A lower bound from overlapping impurity models for a 12-site piece of the triangular lattice in the attractive Hubbard model

The sites, with one orbital each, lie on a triangular grid:

 1   2   3   4   5   6       7
   8   9          10  11  12

The 16 nearest-neighbour bonds are 1–2–3–4–5–6, 8–9, 10–11–12, 1–8, 2–8, 2–9, 3–9, 5–10, 6–10, 6–11 and 7–12. The Hamiltonian is H = −t Σ hᵢⱼ + U Σ nᵢ↑nᵢ↓, where hᵢⱼ = Σσ (c†ᵢσ cⱼσ + h.c.) hops along a bond. Here t = −1 and U = −2, so energies are in units of |t|.

We bound E₀, the lowest energy of this finite lattice model with six electrons, by writing H as small impurity models plus free electrons.

Bounds are rounded outwards (lower ones down, upper ones up, after a tiny safety margin that can shift even round values). Gaps and their percentages come from the printed numbers.

The one-electron levels are −2.063, −1.741, −1.543, −1.190, −1, −0.652, −0.253, 0.319, 1.023, 1.388, 2.715 and 2.997, so six free electrons close a shell below a gap of 0.353. The best determinant found gives −12.681 and a Lanczos vector of spin 0 over 48,400 determinants gives E₀ ≤ −13.180. The difference, 0.499, serves as the correlation energy.

Let P be the spin-summed density matrix of free electrons at a temperature τ. For τ = 1, the best of seven tried for single sites, the chemical potential is −1.68 and the occupations, each rounded from its full value, are 1.19, 1.03, 0.93, 0.76, 0.67, 0.53, 0.39, 0.24, 0.13, 0.09 and 0.02 (×2). In P, site i is tied to just one other orbital, its bath fᵢ ∝ Σ Pᵢⱼcⱼ over j ≠ i. Since −2n↑n↓ = −(n − 1)² − (n − 1), we take from H, for each site, the two-orbital piece −(nᵢ − 1)² − vΣσ(c†ᵢσfᵢσ + h.c.) + a(nᵢ − 1) + b(Σσ f†ᵢσfᵢσ − 1), with fᵢ normalized. What remains has no interaction, and the lowest energies of all the parts add up to a lower bound, although the fᵢ overlap. A piece's lowest energy is taken over all electron numbers. Below, fᵢ is row i of 100P, rounded and without its smallest entries, for the first of the equivalent sites; v, a and b are tuned; and the slack is the piece's mean in the symmetry-averaged trial state less its bound.

sites | fᵢ ∝ | v | a | b | energy ≥ | slack
1 | −23c₂ − 22c₈ + 13c₉ + 5c₃ | 0.62 | 0.67 | 0.28 | −1.9501 | 0.025
2 | −23c₁ − 23c₃ − 16c₈ − 16c₉ + 6c₄ | 0.56 | 0.33 | 0.41 | −1.7401 | 0.070
3 | −28c₄ − 23c₂ − 22c₉ + 12c₈ + 7c₅ + 5c₁ | 0.64 | 0.49 | 0.4 | −1.8901 | 0.051
4 | −28c₃ − 28c₅ + 6c₂ + 6c₆ + 6c₉ + 6c₁₀ | 0.69 | 0.69 | 0.35 | −2.0430 | 0.031
5 | −28c₄ − 22c₆ − 22c₁₀ + 13c₁₁ + 7c₃ | 0.61 | 0.5 | 0.34 | −1.8401 | 0.038
6, 10 | −22c₅ − 22c₁₁ − 15c₁₀ + 6c₄ + 6c₁₂ | 0.59 | 0.57 | 0.28 | −1.8511 | 0.024
7 | −27c₁₂ + 7c₁₁ | 0.45 | 0.7 | 0.13 | −1.8324 | 0.006
8 | −23c₉ − 22c₁ − 16c₂ + 12c₃ | 0.6 | 0.52 | 0.32 | −1.8401 | 0.039
9 | −23c₈ − 22c₃ − 16c₂ + 13c₁ + 6c₄ | 0.56 | 0.4 | 0.34 | −1.7401 | 0.047
11 | −28c₁₂ − 22c₆ − 22c₁₀ + 13c₅ + 7c₇ | 0.65 | 0.52 | 0.38 | −1.9076 | 0.033
12 | −28c₁₁ − 27c₇ + 6c₆ + 6c₁₀ | 0.7 | 0.73 | 0.35 | −2.0801 | 0.025

The 12 pieces add up to at least −22.5659. H's one-body matrix less theirs has eigenvalues e = −1.4726, −1.2611, −1.1308, −1.1267, −1.1256, −1.1221, −1.1028, −1.0729, −0.9716, −0.7951, 0.1560 and 0.4754, and the remainder is Σ e(n − 1) over those orbitals, plus (U/2)(6 − 12) = 6. With 6 electrons Σ e(n − 1) is at least 2.820, so E₀ ≥ 6 + 2.82 − 22.5659 = −13.7459. The 12 pieces' slacks add up to 0.413, which is 73% of the 0.5659 between this and the upper bound. The pieces take so much hopping that the gap at the Fermi level shrinks from 0.353 to almost nothing in the remainder.

With P unrounded, τ sets how far the baths reach. A piece can also be a bond with its baths (orthogonalized to it and each other), any one-body terms and tuned shares of U. Each bound is found and verified in about 0.2 s for sites and 1.3 s for bonds, and gaps are shares of the correlation energy.

τ | neighbours' share of Σ Pᵢⱼ², i ≠ j | E₀ ≥ from 12 sites | gap | E₀ ≥ from 16 bonds | gap
0.1 | 63% | −14.378 | 240% | −13.628 | 90%
0.2 | 67% | −14.091 | 183% | −13.563 | 77%
0.3 | 71% | −13.963 | 157% | −13.511 | 66%
0.5 | 79% | −13.807 | 126% | −13.465 | 57%
0.7 | 85% | −13.735 | 111% | −13.456 | 55%
1 | 91% | −13.704 | 105% | −13.460 | 56%
2 | 97% | −13.780 | 120% | −13.495 | 63%

Without baths, the bounds and gaps are −16.695 (704%) for sites, −15.289 (423%) for bonds, −14.359 (236%) for triples and −13.783 (121%) for connected sets of four. At best, −13.456 ≤ E₀ ≤ −13.180. At other U, the best of those temperatures give:

U | best determinant | E₀ ≤ | τ | E₀ ≥ from sites | gap | τ | E₀ ≥ from bonds | gap
−0.5 | −11.1451 | −11.1792 | 0.1 | −11.2815 | 300% | 0.1 | −11.2135 | 101%
−1 | −11.615 | −11.752 | 0.3 | −12.035 | 207% | 0.3 | −11.868 | 85%
−4 | −15.931 | −17.068 | 2 | −17.789 | 63% | 2 | −17.430 | 32%
−8 | −26.189 | −27.099 | 2 | −27.768 | 74% | 2 | −27.372 | 30%